Local energies for the three-state quantum Potts model on a bow tie

The bonds ⟨ij⟩ are 1–2, 1–3, 2–3, 3–4, 3–5, 4–5. Each site has one of three colours. A bond with equal colours has energy J, and each change of one site's colour has amplitude −h. Enclose the lowest eigenvalue E₀ for
  J = −4; h = 3

Bounds are rounded outwards (lower ones down, upper ones up). Percentages come from the rounded numbers as printed.

No off-diagonal element is positive, so by Perron–Frobenius some ground state is nonnegative and has every symmetry. Up to the site permutations (1 4 2 5) and (1 2), and renaming the colours, the amplitudes (with their weights) are ψ₁ on AAAAA (3), ψ₂ on AAAAB (24), ψ₃ on AAABB (12), ψ₄ on AAABC (12), ψ₅ on AABAA (6), ψ₆ on AABAB (24), ψ₇ on AABAC (24), ψ₈ on AABBC (24), ψ₉ on AABCC (6), ψ₁₀ on ABAAB (24), ψ₁₁ on ABAAC (24), ψ₁₂ on ABABC (48), ψ₁₃ on ABCAB (12). The weight w counts the configurations that share an amplitude. H is symmetric for the squared norm Σ wψ², and ⟨H⟩ = Σ wψ(Hψ)/Σ wψ². On the amplitudes, H acts as
  (Hψ)₁ = −24ψ₁ − 24ψ₂ − 6ψ₅
  (Hψ)₂ = −3ψ₁ − 19ψ₂ − 3ψ₃ − 3ψ₄ − 3ψ₆ − 3ψ₇ − 6ψ₁₀ − 6ψ₁₁
  (Hψ)₃ = −6ψ₂ − 19ψ₃ − 6ψ₄ − 6ψ₆ − 6ψ₈ − 3ψ₉
  (Hψ)₄ = −6ψ₂ − 6ψ₃ − 12ψ₄ − 6ψ₈ − 12ψ₁₂
  (Hψ)₅ = −3ψ₁ − 11ψ₅ − 12ψ₆ − 12ψ₇
  (Hψ)₆ = −3ψ₂ − 3ψ₃ − 3ψ₅ − 8ψ₆ − 6ψ₇ − 3ψ₈ − 6ψ₁₀ − 6ψ₁₂
  (Hψ)₇ = −3ψ₂ − 3ψ₅ − 6ψ₆ − 4ψ₇ − 3ψ₈ − 3ψ₉ − 6ψ₁₂ − 6ψ₁₃
  (Hψ)₈ = −3ψ₃ − 3ψ₄ − 3ψ₆ − 3ψ₇ − 11ψ₈ − 3ψ₉ − 6ψ₁₁ − 6ψ₁₂
  (Hψ)₉ = −6ψ₃ − 12ψ₇ − 12ψ₈ − 8ψ₉
  (Hψ)₁₀ = −6ψ₂ − 6ψ₆ − 11ψ₁₀ − 6ψ₁₁ − 6ψ₁₂ − 3ψ₁₃
  (Hψ)₁₁ = −6ψ₂ − 6ψ₈ − 6ψ₁₀ − 8ψ₁₁ − 12ψ₁₂
  (Hψ)₁₂ = −3ψ₄ − 3ψ₆ − 3ψ₇ − 3ψ₈ − 3ψ₁₀ − 6ψ₁₁ − 10ψ₁₂ − 3ψ₁₃
  (Hψ)₁₃ = −12ψ₇ − 6ψ₁₀ − 12ψ₁₂
The row sums are −54, −46, −46, −42, −38, −38, −34, −38, −38, −38, −38, −34, −30, so E₀ ≥ −54 (Gershgorin).

For any positive ψ, the lowest level is a weighted average of the entry-by-entry ratios Hψ/ψ, as the overlap of ψ with that nonnegative ground state shows. So the least ratio is a lower bound (Barta), while ⟨H⟩ is an upper bound. ψ = (5, 3, 3, 3, 2, 2, 2, 2, 2, 2, 2, 2, 2) gives Hψ = (−204, −126, −123, −108, −85, −82, −71, −82, −82, −82, −82, −71, −60), with ratios −40.8, −42, −41, −36, −42.5, −41, −35.5, −41, −41, −41, −41, −35.5, −30. The least gives E₀ ≥ −85/2 = −42.5, and ⟨H⟩ = (−3060 − 9072 − 4428 − 3888 − 1020 − 3936 − 3408 − 3936 − 984 − 3936 − 3936 − 6816 − 1440)/(75 + 216 + 108 + 108 + 24 + 96 + 96 + 96 + 24 + 96 + 96 + 192 + 48) = −3324/85 ≤ −39.1058.

ψ = (18, 10, 10, 8, 7, 6, 5, 6, 6, 6, 6, 5, 4) gives Hψ = (−714, −403, −388, −312, −263, −243, −197, −237, −240, −240, −240, −191, −156), with ratios of about −39.67, −40.3, −38.8, −39, −37.57, −40.5, −39.4, −39.5, −40, −40, −40, −38.2, −39. The least gives E₀ ≥ −81/2 = −40.5, and ⟨H⟩ = (−38556 − 96720 − 46560 − 29952 − 11046 − 34992 − 23640 − 34128 − 8640 − 34560 − 34560 − 45840 − 7488)/(972 + 2400 + 1200 + 768 + 294 + 864 + 600 + 864 + 216 + 864 + 864 + 1200 + 192) ≤ −39.5363.

Hence −40.5 ≤ E₀ ≤ −39.5363, a gap of 6.2% of the trial energy's depth below the best unsymmetrized configuration (at −24). Numerically (uncertified) E₀ ≈ −39.5608, so the lower bound has 97% of the slack.